Exact dimer ground states of a spin-½ chain with one dimer per cell

Each cell n ∈ ℤ has spins aₙ and bₙ of length ½ (ħ = 1), in that order. With Tₙ = aₙ + bₙ,

H = D + λV, D = Σₙ 0.5 Tₙ², V = Σₙ [bₙ·Tₙ₊₁ − aₙ₊₁·Tₙ + aₙ₊₂·Tₙ].

Singlets on these dimers have energy 0. Bracket the range −λ₋ ≤ λ ≤ λ₊ in which no state is lower.

Bounds are rounded outwards (lower ones down, upper ones up). Percentages come from the printed bounds.

If C is a spin, or a sum of spins, outside a dimer of total spin T, and has length at most ℓ, then −r T²/2 ≤ C·T ≤ ℓ T²/2, with r = 1 for ℓ = ½ and ℓ + 1 otherwise, the triplet being the worst case. H ≥ 0 as long as each dimer's term in D pays for its terms in λV.

For λ > 0, the terms of V, grouped by dimer, obey (bₙ₋₁ + aₙ₊₂)·Tₙ − aₙ₊₁·Tₙ ≥ −(2 + 1/2) Tₙ²/2, so λ₊ ≥ 2/5. H is also the sum of the translates of

0.19 T₁² + 0.24 T₂² + 0.07 T₃² + λ[0.54 b₁·T₂ + 0.46 b₂·T₃ − 0.44 a₂·T₁ − 0.34 a₃·T₂ − 0.22 a₄·T₃ + 0.54 a₃·T₁ + 0.46 a₄·T₂],

which on a₁…a₄ first turns negative at |λ| = 0.5594 for total spin ½, 0.5640 for 3/2 and 1.3529 for 5/2 (and no sooner for any other), so λ₊ ≥ 0.559.

Any state with ⟨λV⟩ < 0 wins once |λ| > ⟨D⟩/|⟨V⟩|. Trial states that gained little or nothing are left out. As a product state that repeats every cell, couple b₁ with a₃ to a singlet, so that ⟨b₁·a₃⟩ = −3/4. Per cell this has ⟨D⟩ = 3/4 and ⟨V⟩ = −3/4, so λ₊ ≤ 1. The best state of a finite run, with singlets elsewhere, gives λ₊ ≤ 0.9278 on a₁…b₃ (total spin 1), 0.7872 on a₁…b₄ (1), 0.7383 on a₁…b₅ (1) and 0.7148 on a₁…b₆ (1). Matrix-product states of bond dimension χ give λ₊ ≤ 0.27034/0.38257 ≤ 0.7067 (χ = 8), 0.45234/0.67602 ≤ 0.6692 (χ = 16) and 0.47065/0.70891 ≤ 0.664 (χ = 32). The shares printed above for a₁…a₄ are rounded, so its optimized bound below is higher. Sharing each term among its copies in a cluster, equally or optimally, gives these lower bounds on λ₊:

best cluster tried of each length | equal shares | optimized | short of 0.664 by | time
a₁…a₃ | 0.436 | 0.498 | 25% | 0.03 s
a₁…b₃ | 0.431 | 0.531 | 20% | 0.04 s
a₁…a₄ | 0.454 | 0.560 | 16% | 0.04 s
a₁…b₄ | 0.491 | 0.568 | 14% | 0.07 s
a₁…a₅ | 0.490 | 0.589 | 11% | 0.1 s
a₁…b₅ | 0.522 | 0.597 | 10% | 0.3 s
a₁…a₆ | 0.518 | 0.614 | 7.5% | 1 s
a₁…b₆ | 0.540 | 0.614 | 7.5% | 6 s

So 0.614 ≤ λ₊ ≤ 0.664. The lower bound comes from the row a₁…a₆, and the upper from the state with χ = 32, by separate certificates that are not printed.

For λ < 0, the terms of −V, grouped by dimer, obey aₙ₊₁·Tₙ − (bₙ₋₁ + aₙ₊₂)·Tₙ ≥ −(1 + 1) Tₙ²/2, so λ₋ ≥ 1/2. H is also the sum of the translates of

0.25 T₁² + 0.25 T₂² + λ[b₁·T₂ − 0.6 a₂·T₁ − 0.4 a₃·T₂ + a₃·T₁],

which on a₁…a₃ first turns negative at |λ| = 0.6604 for total spin ½, 0.6596 for 3/2 and 2.0000 for 5/2, so λ₋ ≥ 0.659.

As a product state that repeats every two cells, point a₁, b₁, b₂ up and a₂ down. Per cell this has ⟨D⟩ = 3/4 and ⟨V⟩ = 3/4, so λ₋ ≤ 1. Finite runs give λ₋ ≤ 0.9986 on a₁…b₃ (total spin 1), 0.8566 on a₁…b₄ (1), 0.8043 on a₁…b₅ (1) and 0.7812 on a₁…b₆ (1). Matrix-product states give λ₋ ≤ 0.67252/0.86655 ≤ 0.7761 (χ = 4), 0.65345/0.84896 ≤ 0.7698 (χ = 8), 0.36395/0.48042 ≤ 0.7576 (χ = 16) and 0.33457/0.44349 ≤ 0.7545 (χ = 32). The shares printed above for a₁…a₃ are rounded, so its optimized bound below is higher. Clusters give these lower bounds on λ₋:

best cluster tried of each length | equal shares | optimized | short of 0.7545 by | time
a₁…a₃ | 0.608 | 0.660 | 13% | 0.02 s
b₁…a₄ | 0.567 | 0.660 | 13% | 0.04 s
a₁…a₄ | 0.623 | 0.683 | 9.5% | 0.05 s
b₁…a₅ | 0.637 | 0.683 | 9.5% | 0.08 s
a₁…a₅ | 0.639 | 0.704 | 6.7% | 0.1 s
a₁…b₅ | 0.595 | 0.705 | 6.6% | 0.3 s
a₁…a₆ | 0.657 | 0.716 | 5.1% | 1 s
a₁…b₆ | 0.613 | 0.717 | 5.0% | 6 s

So 0.717 ≤ λ₋ ≤ 0.7545. The lower bound comes from the row a₁…b₆, and the upper from the state with χ = 32, by separate certificates that are not printed.